The ground-state spin of V₁₂ as a cubane inside an eight-membered ring

All 12 sites are V⁴⁺ (s = 1/2). H = Σ J Sᵢ·Sⱼ over 26 bonds (model values, cm⁻¹):
J = 200 on 1–5, 1–6, 1–12, 2–6, 2–7, 2–8, 3–8, 3–9, 3–10, 4–10, 4–11, 4–12
J = 60 on 1–2, 1–3, 1–4, 2–3, 2–4, 3–4
J = 40 on 5–6, 5–12, 6–7, 7–8, 8–9, 9–10, 10–11, 11–12
Without diagonalizing, which total spin from 0 to 6 has the least energy E(S)? M is the total Sᶻ.

Bounds are rounded outwards (lower ones down, upper ones up). Differences and the percentage come from the printed bounds.

Lieb–Mattis fails on the loop 1–2–3–1, with its 3 antiferromagnetic bonds. A best collinear state turns 5…12 down and frustrates 14 bonds, for an energy −770 + 2×170 = −430 and |M| = 2.

S(A) sums the spins on the sites A, and a ⊗ b → c gives the sizes of two spins and of their sum. In a coupled state Sᵢ acts as gᵢS(A) (projection theorem), with g = 1 at first. Joining A to B adds the energy K times the product S(A)·S(B), where K = Σ J gᵢgⱼ over the bonds between them:
  Align S(5,6) to 1: g = 1/2, inner bonds 40×0.25 = 10.
  Align S(7,8) to 1: g = 1/2, inner bonds 40×0.25 = 10.
  Align S(9,10) to 1: g = 1/2, inner bonds 40×0.25 = 10.
  Align S(11,12) to 1: g = 1/2, inner bonds 40×0.25 = 10.
  S₁ with S(5,6), 1/2 ⊗ 1 → 1/2: product (0.75 − 0.75 − 2)/2 = −1, K = 2×200×(1/2) = 200, energy −200; g scales by (0.75 − 1)/0.75 = −1/3 and 4/3.
  S₃ with S(9,10), 1/2 ⊗ 1 → 1/2: product (0.75 − 0.75 − 2)/2 = −1, K = 2×200×(1/2) = 200, energy −200; g scales by (0.75 − 1)/0.75 = −1/3 and 4/3.
  S(3,9,10) with S(11,12), 1/2 ⊗ 1 → 3/2: product (3.75 − 0.75 − 2)/2 = 0.5, K = 40×(1/2)×(2/3) = 40/3, energy 20/3; g scales by (0.75 + 0.5)/3.75 = 1/3 and 2/3.
  S(1,5,6) with S(7,8), 1/2 ⊗ 1 → 3/2: product (3.75 − 0.75 − 2)/2 = 0.5, K = 40×(1/2)×(2/3) = 40/3, energy 20/3; g scales by (0.75 + 0.5)/3.75 = 1/3 and 2/3.
  S(3,9,10,11,12) with S₄, 3/2 ⊗ 1/2 → 1: product (2 − 3.75 − 0.75)/2 = −1.25, K = 60×(−1/9) + 200×(2/9) + 2×200×(1/3) = 1540/9, energy −1925/9; g scales by (3.75 − 1.25)/2 = 5/4 and −1/4.
  S(1,5,6,7,8) with S₂, 3/2 ⊗ 1/2 → 1: product (2 − 3.75 − 0.75)/2 = −1.25, K = 60×(−1/9) + 200×(2/9) + 2×200×(1/3) = 1540/9, energy −1925/9; g scales by (3.75 − 1.25)/2 = 5/4 and −1/4.
  S(1,2,5,6,7,8) with S(3,4,9,10,11,12), 1 ⊗ 1 → 2: product (6 − 2 − 2)/2 = 1, K = 60×(−5/36)×(−5/36) + 2×60×(−1/4)×(−5/36) + 2×200×(−5/36)×(5/12) + 60×(−1/4)×(−1/4) + 2×40×(5/18)×(5/12) = −130/27, energy −130/27.
So min E ≤ 4×10 − 2×200 + 2×20/3 − 2×1925/9 − 130/27 = −21040/27, with S = 2. A matrix-product state certifies E(2) ≤ −855.08. Any sector with a lower bound above that is out.

Split H − 300M into solvable pieces and their symmetry images, whose minima add up to a lower bound. M′ is a piece's own M:
  60 S₁·S(5,6) − 90M′ is least at 1/2 ⊗ 1 → 1/2: 60×(−1) − 90×(1/2) = −105 [8 images]
  30 S₁·S(3,6,12) is least at 1/2 ⊗ 3/2 → 1: 30×(−1.25) = −37.5; likewise S₂·S(4,6,8), S₃·S(1,8,10) and S₄·S(2,10,12)
  10 S₆·S(1,2) is least at 1/2 ⊗ 1 → 1/2: 10×(−1) = −10; likewise S₈·S(2,3), S₁₀·S(3,4) and S₁₂·S(1,4)
  30 S(1,2,6)² is least at spin 1/2: 30×0.75 = 22.5; likewise S(1,4,12)², S(2,3,8)² and S(3,4,10)²
  20 S(1,5,6)² − 60M′ is least at spin 1/2: 20×0.75 − 60×(1/2) = −15 [8 images]
Bonds in several pieces get their full J: 2×30 = 60 on 1–3; 2×60 + 2×40 = 200 on 1–5; 2×60 + 40 + 30 + 10 = 200 on 1–6 (and bonds equivalent by symmetry). The pieces' fields total 2×90 + 2×60 = 300 on every site. Subtract the squares' s(s+1) terms, 630. The sum is −8×105 − 4×37.5 − 4×10 + 4×22.5 − 8×15 − 630 = −1690, so at M = S, E(S) ≥ −1690 + 300S. That reaches −855.08 at S ≈ 2.78, and excludes S ≥ 3.

A moment bound minimizes ⟨H⟩ requiring only ⟨O†O⟩ ≥ 0 for spin polynomials O of a given degree (at degree 3, scalars and vectors on connected sites), and that S² acts as S(S+1) in the moments used. Optimality adds two facts about a sector's lowest state: ⟨[H, Sᵢ·Sⱼ×Sₖ]⟩ = 0, and ⟨[O, [H, O]]⟩ ≥ 0 for O = Σ c Sᵢ·Sⱼ. Certified bounds on E(S) (costs are for S = 2), with a dash where one wasn't run:
S | multiplets | degree 1 (13 moments, <0.1 s) ≥ | degree 2 (225, 0.2 s) ≥ | + optimality (225, 0.5 s) ≥ | + degree 3 (1185, 2 s) ≥ | trial ≤
0 | 132 | −1368.83 | −851.42 | – | – | –
1 | 297 | −1368.67 | −865.07 | −858.32 | −842.10 | −833.63
2 | 275 | −1356.19 | −864.02 | −860.87 | −855.46 | −855.08
3 | 154 | −1311.25 | −605.61 | −597.95 | −568.84 | −562.31
The spins not listed are already excluded.

Degree 1 removes none; degree 2 removes S = 0; optimality removes none; degree 3 removes S = 1. E(2) is enclosed to 0.38 cm⁻¹ (0.044% of 855.08). So the ground state has S = 2, as the collinear state suggests. The lowest level of another spin lies between −851.42 + 855.08 = 3.66 and −833.63 + 855.46 = 21.83 cm⁻¹ higher.

Uncertified mean ⟨Sᶻᵢ⟩ at M = S = 2 in the last relaxation (trial state in brackets): −0.21 (−0.21) on {1,2,3,4}, 0.34 (0.34) on {5,7,9,11}, 0.37 (0.37) on {6,8,10,12}.